Weighted clusters for the spin-1/2 Heisenberg model on the J₁–J₂ triangular lattice, J = (1, 1)

Spins 1/2 sit on the infinite J₁–J₂ triangular lattice. Its 2D cell has one site (A), and A(1,0) is A shifted by (1,0) cells. Each cell's six bonds form two symmetry classes:
class 1, J₁ = 1: A–A(1,0), A–A(0,1), A–A(1,−1) (first neighbours, making a connected net)
class 2, J₂ = 1: A–A(1,1), A–A(2,−1), A–A(1,−2) (second neighbours, making separate nets)
H = Σ J Sᵢ·Sⱼ counts each bond once, with ħ = 1. Bound the ground-state energy per site, e.

Bounds are rounded outwards (lower ones down, upper ones up), and a tiny safety margin can shift even round values. Gaps and percentages come from the printed numbers.

Let c₁, c₂ be the means of ⟨S·S⟩ over each class. Then e = 3c₁ + 3c₂. Adding angular momenta shows 3c₂ ≥ −3/4 on a triangle (A, A(1,1), A(−1,2)) and 12c₁ + 6c₂ ≥ −3 on a complete multipartite graph of 1 + 2 + 2 + 2 sites (A, A(1,0), A(−1,0), A(0,1), A(0,−1), A(1,−1), A(−1,1)). Multiplying by 0.5 and 0.25 and summing gives e ≥ −1.1250.

Any state bounds e from above. These repeat a unit along the given cell vectors, perhaps with commuting or disjoint gates on top, so that interval arithmetic can evaluate them on the infinite lattice.
optimized unit | repeated by | e ≤
two unentangled spins | (1,0) (1,−2) | −0.5 + 10⁻⁶
two spins with 12 commuting gates exp(−iθSᶻSᶻ), one a bond, in local axes | (1,0) (1,−2) | −0.6652
one 16-site cluster | (4,−4) (2,2) | −0.6341
one 16-site cluster joined by four 4-site gates | (3,2) (2,−4) | −0.6725

For Anderson's cluster bound, spread one cell's total couplings, 3 for c₁ and 3 for c₂, over the matching terms in a cluster, to make an operator W. Averaged over its symmetry copies, ⟨W⟩ = e in the ground state, so e ≥ λ for its lowest eigenvalue λ. The weights can be tuned, and other terms added with weights that cancel over equivalent places, since neither changes that average. These are six of 50 clusters tried with tuned weights, each the best trade-off of bound and simplicity in its size range, except V, picked as a weaker contrast:
I, A with four of its twelve neighbours: A, A(−1,0), A(0,−1), A(−1,1), A(1,0)
II, A with six of its twelve neighbours and one further site: A, A(−1,0), A(0,−1), A(−1,1), A(1,0), A(0,1), A(1,−1), A(−2,0)
III, A with ten of its twelve neighbours: A, A(−1,0), A(0,−1), A(−1,1), A(1,0), A(0,1), A(1,−1), A(−1,−1), A(−2,1), A(1,−2), A(−1,2)
IV, A with its twelve neighbours: A, A(1,0), A(−1,0), A(0,1), A(0,−1), A(1,−1), A(−1,1), A(1,1), A(−1,−1), A(2,−1), A(−2,1), A(1,−2), A(−1,2)
V, a tetrahedron with nine of its 21 neighbours: A, A(1,0), A(0,−1), A(−1,1), A(−2,0), A(0,2), A(2,−2), A(1,1), A(−1,−1), A(2,−1), A(−2,1), A(1,−2), A(−1,2)
VI, A with its twelve neighbours and one further site: A, A(−1,0), A(0,−1), A(−1,1), A(1,0), A(0,1), A(1,−1), A(−2,0), A(−1,−1), A(−2,1), A(1,−2), A(−1,2), A(1,1), A(2,−1)

The table has certified lower bounds on e, with the number of free weights in brackets. The gap is from a row's best bound to the best trial state's energy, relative to that energy's magnitude, 0.6725.
cluster | sites | bonds by class | equal weights | tuned weights | added pair terms | added four-site terms | gap | seconds
I | 5 | 6+3 | −1.2501 | −1.2324 (4) | none free | −1.2297 (5) | 83% | <0.1
II | 8 | 13+8 | −1.1756 | −1.0318 (11) | −1.0316 (13) | −1.0023 (66) | 49% | 0.4
III | 11 | 20+13 | −1.0959 | −0.9045 (17) | −0.8927 (25) | not run | 33% | 0.7
IV | 13 | 24+18 | −1.0186 | −0.8236 (4) | −0.8203 (5) | −0.8053 (51) | 20% | 6
V | 13 | 15+21 | −1.0809 | −0.9748 (6) | −0.9704 (10) | not run | 44% | 2
VI | 14 | 27+20 | −1.0090 | −0.8222 (25) | −0.8094 (44) | not run | 20% | 6
On IV, tuned weights close 56% of the gap from −1.0186, added pair terms 0.95% and added four-site terms 4.3%. The 11 sites of III beat the 13 of V by 0.0777.

Number the sites of IV from 1 to 13. Each row's terms share its weight evenly.
for | terms | equal weight | mean in a ground state of that W | tuned weight
c₁ | 1–2, 1–3, 1–4, 1–5, 1–6, 1–7 | 0.75 | −0.012 | 1.74
c₁ | 2–4, 2–6, 3–5, 3–7, 4–7, 5–6 | 0.75 | −0.228 | 0.4
c₁ | 2–8, 2–10, 3–9, 3–11, 4–8, 4–13, 5–9, 5–12, 6–10, 6–12, 7–11, 7–13 | 1.5 | −0.095 | 0.86
c₂ | 1–8, 1–9, 1–10, 1–11, 1–12, 1–13 | 1 | −0.155 | 2.06
c₂ | 2–5, 2–7, 3–4, 3–6, 4–6, 5–7 | 1 | −0.228 | 0.41
c₂ | 8–10, 8–13, 9–11, 9–12, 10–12, 11–13 | 1 | −0.314 | 0.53
Equal weights let c₁ be −0.228 on 2–4 but −0.012 on the equivalent 1–2. Tuning gives these two terms the weights 0.067 and 0.29, and both means become −0.106 in a mixture of the tuned W's lowest states. For total Sᶻ = 1/2, 3/2, 5/2, 7/2, 9/2, W's lowest levels are −0.8236, −0.8236, −0.8236, −0.7931, −0.7028, and no other sector goes below the least of them. With these rounded weights, interval Cholesky factorization proves W ≥ −0.8237, so e ≥ −0.8237. The table's −0.8236 comes from a separate certificate, with the weights tuned to seven decimals.

That optimum still tells apart operators that the lattice makes equivalent. Added terms equalize the set below.
added terms | mean beforehand | weight
S·S on 2–3, 4–5, 6–7 | 0.210 | 0.237
S·S on 2–12, 2–13, 3–12, 3–13, 4–10, 4–11, 5–10, 5–11, 6–8, 6–9, 7–8, 7–9 | 0.187 | −0.237
The six earlier weights are now 1.737, 0.534, 0.729, 1.964, 0.496, 0.54. With this rounding, W ≥ −0.8204, so e ≥ −0.8204, a gain of 0.0033. The table's −0.8203 comes from a separate certificate, with the weights tuned to seven decimals.

The best lower bound is the table's entry for IV with added four-site terms, whose certificate isn't printed. So −0.8053 ≤ e ≤ −0.6725, which is 0.1725 to 0.3053 below the unentangled state's −0.5. Diagonalizing 18 sites with periods (5,−3) (1,3) gives an uncertified −0.7577.
uncertified mean | optimum of cluster IV | best trial state | difference × coefficient in e
c₁ | −0.1020 | −0.1084 | −0.0192
c₂ | −0.1664 | −0.1158 | 0.1518
The last column adds up to 0.1326, which differs from cluster IV's gap of 0.1328 owing to rounding.

Retuning cluster IV, without added terms, at other values of J₂ gives these bounds, beside its uncertified means:
J₂ | e ≥ | c₁ | c₂
0.25 | −0.5568 | −0.18 | −0.02
0.5 | −0.6070 | −0.15 | −0.11
0.75 | −0.7045 | −0.12 | −0.15
1.25 | −0.9547 | −0.09 | −0.18
1.5 | −1.0931 | −0.08 | −0.19
2 | −1.3830 | −0.07 | −0.20
Used as a trial state at another J₂, the original ground state has energy e + (3c₂)(J₂ − 1), which can't be below that row's bound. Since e ≤ −0.6725, J₂ = 2 gives c₂ ≥ (−1.3830 + 0.6725)/3 ≥ −0.237 and J₂ = 0.25 gives c₂ ≤ (−0.5568 + 0.6725)/(−2.25) ≤ −0.051.